Two bosons and an impurity in a one-dimensional trap

Two identical bosons A of mass 4 and an atom B of mass 1 move on a continuous line, each in a harmonic trap with ħ = ω = 1. Pairs repel by gδ(x − x′), with g(AA) = 2 and g(AB) = 10. E is the lowest level of even parity of the internal motion, without the centre of mass's ½.

Bounds are rounded outwards (lower ones down, upper ones up). Gaps come from the printed numbers.

In mass-scaled coordinates this is a plane oscillator, where a pair of reduced mass μ makes a δ line of strength γ = g√μ: 2√2 = 2.8284 for AA and 10√(4/5) = 8.9443 for AB. Each ordering fills a wedge of angle φ, with cos²φ = 2 × (4/5)/4² = 1/10 (71.57°) for AAB and cos²φ = (4/5) × (4/5)/1² = 16/25 (36.87°) for ABA. Free levels are 1, 3, 3, 5, 5, 5, 7, 7, …, and hard cores on all three pairs give 1 + 180°/71.57° in AAB, so 1 ≤ E ≤ 3.516.

In the free state with (0, 0) quanta along and across AA, √π V = 2.8284 + 2 × 8.9443 ≈ 20.717, so first order estimates 1 + 20.717/√π = 12.688, beyond even the hard-core value.

Weinstein weakens each line by letting it act on only n Hermite modes. With G their free resolvent, each negative eigenvalue of 1/γ + G(ε) is a level lifted above ε. Take ε = 2.37 and the mode exp(−x²/2), which leaves 1.87 for the motion across. On one line G = Γ(−0.685)/2Γ(−0.185) = 0.3344. Between lines √π G = Σⱼ C(2j, j) 4⁻ʲ cos²ʲφ/(2j + 1 − ε):
AA and AB: −1/1.37 + (1/20)/0.63 + (3/800)/2.63 + (1/3200)/4.63 + 2.73×10⁻⁵/6.63 + …, so the whole series gives G = −0.3662
AB and the other AB: −1/1.37 + (8/25)/0.63 + (96/625)/2.63 + (256/3125)/4.63 + 0.0459/6.63 + …, so G = −0.0750.
On AA and the normalized sum of the AB modes (whose coupling to AA gains √2), 1/γ + G = [[0.3536 + 0.3344, −0.5179], [−0.5179, 0.1118 + 0.3344 − 0.0750]], with eigenvalues −0.012 and 1.07. Of one free level under 2.37, none can stay, so E ≥ 2.37. At 2.42, [[0.744, −0.492], [−0.492, 0.467]] lifts zero of one, too few.

Rayleigh–Ritz with polynomials in each wedge's polar coordinates gives upper bounds. Gaps are relative to the shift from 1, about 2.00.
n | trial functions | lower | upper | gap | time
1 | 6 | 2.37 | 3.31 | 47% | 70 ms
2 | 15 | 2.955 | 3.002 | 2.4% | 80 ms
4 | 45 | 2.9919 | 2.9969 | 0.25% | 90 ms
8 | 91 | 2.9958 | 2.9969 | 0.055% | 0.14 s
16 | 191 | 2.99659 | 2.99686 | 0.014% | 0.30 s
32 | 305 | 2.996782 | 2.996860 | 0.0039% | 0.76 s
So 2.996782 ≤ E ≤ 2.996860. Eight modes give 2.180 without AA (whose trial ⟨V⟩ is 0.317) and 1.674 without AB (whose trial ⟨V⟩ is 0.089).

The same methods enclose the other low levels of this symmetry.
level | free | bounds (lower at n = 8) | all cores hard
second | 3 | [4.9017, 4.9054] | 3 + 180°/71.57° ≈ 5.515 in AAB
third | 3 | [5.243134, 5.243152] | 1 + 180°/36.87° ≈ 5.882 in ABA
fourth | 5 | [5.642821, 5.642846] | 1 + 360°/71.57° ≈ 6.030 in AAB
fifth | 5 | [6.8267, 6.8356] | 5 + 180°/71.57° ≈ 7.515 in AAB
sixth | 5 | [7.170309, 7.170386] | 3 + 180°/36.87° ≈ 7.882 in ABA

Scaling all couplings:
g(AA), g(AB) | lower at n = 16 | upper
0.2, 1 | 1.79337 | 1.79350
1, 5 | 2.67401 | 2.67438
4, 20 | 3.22768 | 3.22784
20, 100 | 3.454002 | 3.454045